Order of two Bloch levels at M in a hexagonal lattice with plane group p31m

A particle in the infinite continuum has H = −∇² + V, with

V = −0.1 C₁ + 0.1 C₂
C₁ = cos x + cos y + cos(x − y)
C₂ = sin(2x − y) − sin(x − 2y) − sin(x + y)

The coordinates are the phases bᵢ·r of the cell's reciprocal basis, so ∇² = ∂x² + ∂x∂y + ∂y², with energies in units of ħ²b₁²/2m. Reciprocal vectors G = (h, j) have integer entries, and |G|² = h² + hj + j².

At Bloch vector k = (1/2, 0), sector A is even under (x, y) → (−x, −x + y). Sector B is odd under (−x, −x + y). Bound their lowest levels, E_A and E_B, and Δ = E_B − E_A.

Bounds are rounded outwards (lower ones down, upper ones up). Percentages, and bounds on Δ for this V, come from the printed numbers.

Term by term V ≥ −(0.1×3 + 0.1×3) = −0.6, and subdividing the cell proves V ≥ v = −0.301.

Sector A has symmetrized waves of kinetic energy 0.25, 0.75, 0.75, …, of which eleven are needed.

function | kinetic energy t | mean square
f₁ = cos(x/2) | 0.25 | 1/2
f₂ = cos(x/2 − y) | 0.75 | 1/2
f₃ = sin(x/2 − y) | 0.75 | 1/2
f₄ = cos(3x/2 − y) + cos(x/2 + y) | 1.75 | 1
f₅ = sin(3x/2 − y) − sin(x/2 + y) | 1.75 | 1
f₆ = cos(3x/2) | 2.25 | 1/2
f₇ = cos(3x/2 − 2y) + cos(x/2 − 2y) | 3.25 | 1
f₈ = sin(3x/2 − 2y) + sin(x/2 − 2y) | 3.25 | 1
f₉ = sin(5x/2 − y) − sin(3x/2 + y) | 4.75 | 1
f₁₀ = sin(5x/2 − 2y) − sin(x/2 + 2y) | 5.25 | 1
f₁₁ = sin(3x/2 − 3y) | 6.75 | 1/2

C₁f₁ = (1/2) f₁ + f₂ + (1/2) f₄ + (1/2) f₆
C₂f₁ = (1/2) f₅ − (1/2) f₈ + (1/2) f₉
Vf₁ = −0.05 f₁ − 0.1 f₂ − 0.05 f₄ + 0.05 f₅ − 0.05 f₆ − 0.05 f₈ + 0.05 f₉
C₁f₂ = f₁ + (1/2) f₄ + (1/2) f₇
C₂f₂ = −(1/2) f₃ + (1/2) f₁₀ − (1/2) f₁₁
Vf₂ = −0.1 f₁ − 0.05 f₃ − 0.05 f₄ − 0.05 f₇ + 0.05 f₁₀ − 0.05 f₁₁

So f₁ has energy θ = 0.25 − 0.05 = 0.2, and squared couplings (after normalization) w₂ = 0.1² = 0.01, w₄ = 0.05²×2 = 0.005, w₅ = 0.05²×2 = 0.005, w₆ = 0.05² = 0.0025, w₈ = 0.05²×2 = 0.005 and w₉ = 0.05²×2 = 0.005. Orthogonal to f₁ and f₂, H ≥ t + v ≥ 0.75 − 0.301 = 0.449. So E = 0.1687 is a lower bound if the Schur complement of H − E on f₁ and f₂ is nonnegative. Each other function lowers that by at most the product of its couplings over t + v − E, which leaves 1/2 × [[a, b], [b, c]], with
a = 0.0313 − 0.01/1.2803 − 0.0025/1.7803 − 0.005/2.7803 − 0.005/4.2803 ≥ 0.01911
c = 0.5813 − 0.0025/0.2803 − 0.005/1.2803 − 0.005/2.7803 − 0.005/4.7803 − 0.0025/6.2803 ≥ 0.56523
|b| = |−0.1 − 0.005/1.2803| ≤ 0.10391
As a > 0 and ac ≥ b², E_A ≥ 0.1687. From above, f₁ + u f₂ has energy (0.2 − 0.2 u + 0.75 u²)/(1 + u²), and u = 0.18 gives E_A ≤ 0.1824.

Sector B starts at t = 0.25, 1.75, 1.75, …, of which eleven are needed.

function | t | mean square
g₁ = sin(x/2) | 0.25 | 1/2
g₂ = cos(3x/2 − y) − cos(x/2 + y) | 1.75 | 1
g₃ = sin(3x/2 − y) + sin(x/2 + y) | 1.75 | 1
g₄ = sin(3x/2) | 2.25 | 1/2
g₅ = cos(3x/2 − 2y) − cos(x/2 − 2y) | 3.25 | 1
g₆ = sin(3x/2 − 2y) − sin(x/2 − 2y) | 3.25 | 1
g₇ = cos(5x/2 − y) − cos(3x/2 + y) | 4.75 | 1
g₈ = cos(5x/2 − 2y) − cos(x/2 + 2y) | 5.25 | 1
g₉ = sin(5x/2) | 6.25 | 1/2
g₁₀ = sin(5x/2 − 3y) − sin(x/2 − 3y) | 7.75 | 1
g₁₁ = sin(7x/2 − 2y) + sin(3x/2 + 2y) | 9.25 | 1

C₁g₁ = −(1/2) g₁ + (1/2) g₃ + (1/2) g₄
C₂g₁ = (1/2) g₂ + (1/2) g₅ − (1/2) g₇
Vg₁ = 0.05 g₁ + 0.05 g₂ − 0.05 g₃ − 0.05 g₄ + 0.05 g₅ − 0.05 g₇
C₁g₂ = (1/2) g₅ + (1/2) g₇ + (1/2) g₈
C₂g₂ = g₁ + (1/2) g₃ − (1/2) g₆ − g₉ − (1/2) g₁₀ + (1/2) g₁₁
Vg₂ = 0.1 g₁ + 0.05 g₃ − 0.05 g₅ − 0.05 g₆ − 0.05 g₇ − 0.05 g₈ − 0.1 g₉ − 0.05 g₁₀ + 0.05 g₁₁

Here θ = 0.25 + 0.05 = 0.3, and w₂ = 0.05²×2 = 0.005, w₃ = 0.05²×2 = 0.005, w₄ = 0.05² = 0.0025, w₅ = 0.05²×2 = 0.005 and w₇ = 0.05²×2 = 0.005. Keeping g₁ and g₂, with E = 0.2873 below 1.75 − 0.301:
a = 0.0127 − 0.005/1.1617 − 0.0025/1.6617 − 0.005/2.6617 − 0.005/4.1617 ≥ 0.00381
c = 2.9254 − 0.005/1.1617 − 0.01/2.6617 − 0.005/4.1617 − 0.005/4.6617 − 0.01/5.6617 − 0.005/7.1617 − 0.005/8.6617 ≥ 2.91202
|b| = |0.1 + 0.005/1.1617 + 0.005/2.6617 − 0.005/4.1617| ≤ 0.10499
As a > 0 and ac ≥ b², E_B ≥ 0.2873. From above, g₁ + u g₂ has energy (0.3 + 0.2 u + 3.5 u²)/(1 + 2 u²), and u = −0.034 gives E_B ≤ 0.2966.

So far 0.1049 ≤ Δ ≤ 0.1279, which already puts A lower. Now let P project on a sector's n functions of least kinetic energy, listed above or not. Ritz's upper bound ignores the rest. Schur's lower bound keeps the couplings to them, but lowers V to −0.301 among them. Aronszajn's lowers W = V + 0.301 ≥ 0 to WP(PWP)⁻¹PW, and also bounds the second level, which Temple's inequality needs.

sector | n | Ritz (upper) | Schur | Aronszajn | Temple | (upper − best lower)/splitting | time
A | 1 | 0.200 | 0.154 | 0.160 | 0.069 | 34% | 3 ms
A | 3 | 0.183 | 0.168 | 0.169 | 0.135 | 12% | 3 ms
A | 8 | 0.1725 | 0.1711 | 0.1712 | 0.1621 | 1.1% | 3 ms
A | 19 | 0.1712674 | 0.1712660 | 0.1712660 | 0.1712420 | 0.0012% | 5 ms
B | 1 | 0.300 | 0.286 | 0.287 | 0.280 | 11% | 4 ms
B | 3 | 0.2929 | 0.2879 | 0.2880 | 0.2834 | 4.2% | 3 ms
B | 8 | 0.288499 | 0.288483 | 0.288483 | 0.288429 | 0.014% | 4 ms
B | 19 | 0.28848425 | 0.28848395 | 0.28848396 | 0.28848181 | 0.00025% | 3 ms

Hence 0.11721656 ≤ Δ ≤ 0.11721825, and A is lower. Among all the levels at this k (uncertified), E_A is band 1 and E_B is band 2.

First-order perturbation theory gives Δ = 0.1. Second order gives 0.2 − 0.01/0.5 − 0.01/1.5 − 0.0025/2 − 0.005/3 − 0.005/4.5 ≈ 0.16931 for A, which is provably too low, by about 1.7% of |Δ|. For B it gives 0.3 − 0.01/1.5 − 0.0025/2 − 0.005/3 − 0.005/4.5 ≈ 0.28931, which is provably too high, by about 0.70% of |Δ|.

By Hellmann–Feynman, ⟨C⟩ is a level's slope in that term's amplitude. The means in the converged states are uncertified, and the last column is proved.

term | mean in f₁ | in state A | in g₁ | in state B | Δ without the term
C₁ | 1/2 | 0.94 | −1/2 | −0.39 | [−0.000001, 0.000001]
C₂ | 0 | −0.11 | 0 | −0.13 | [0.118, 0.119]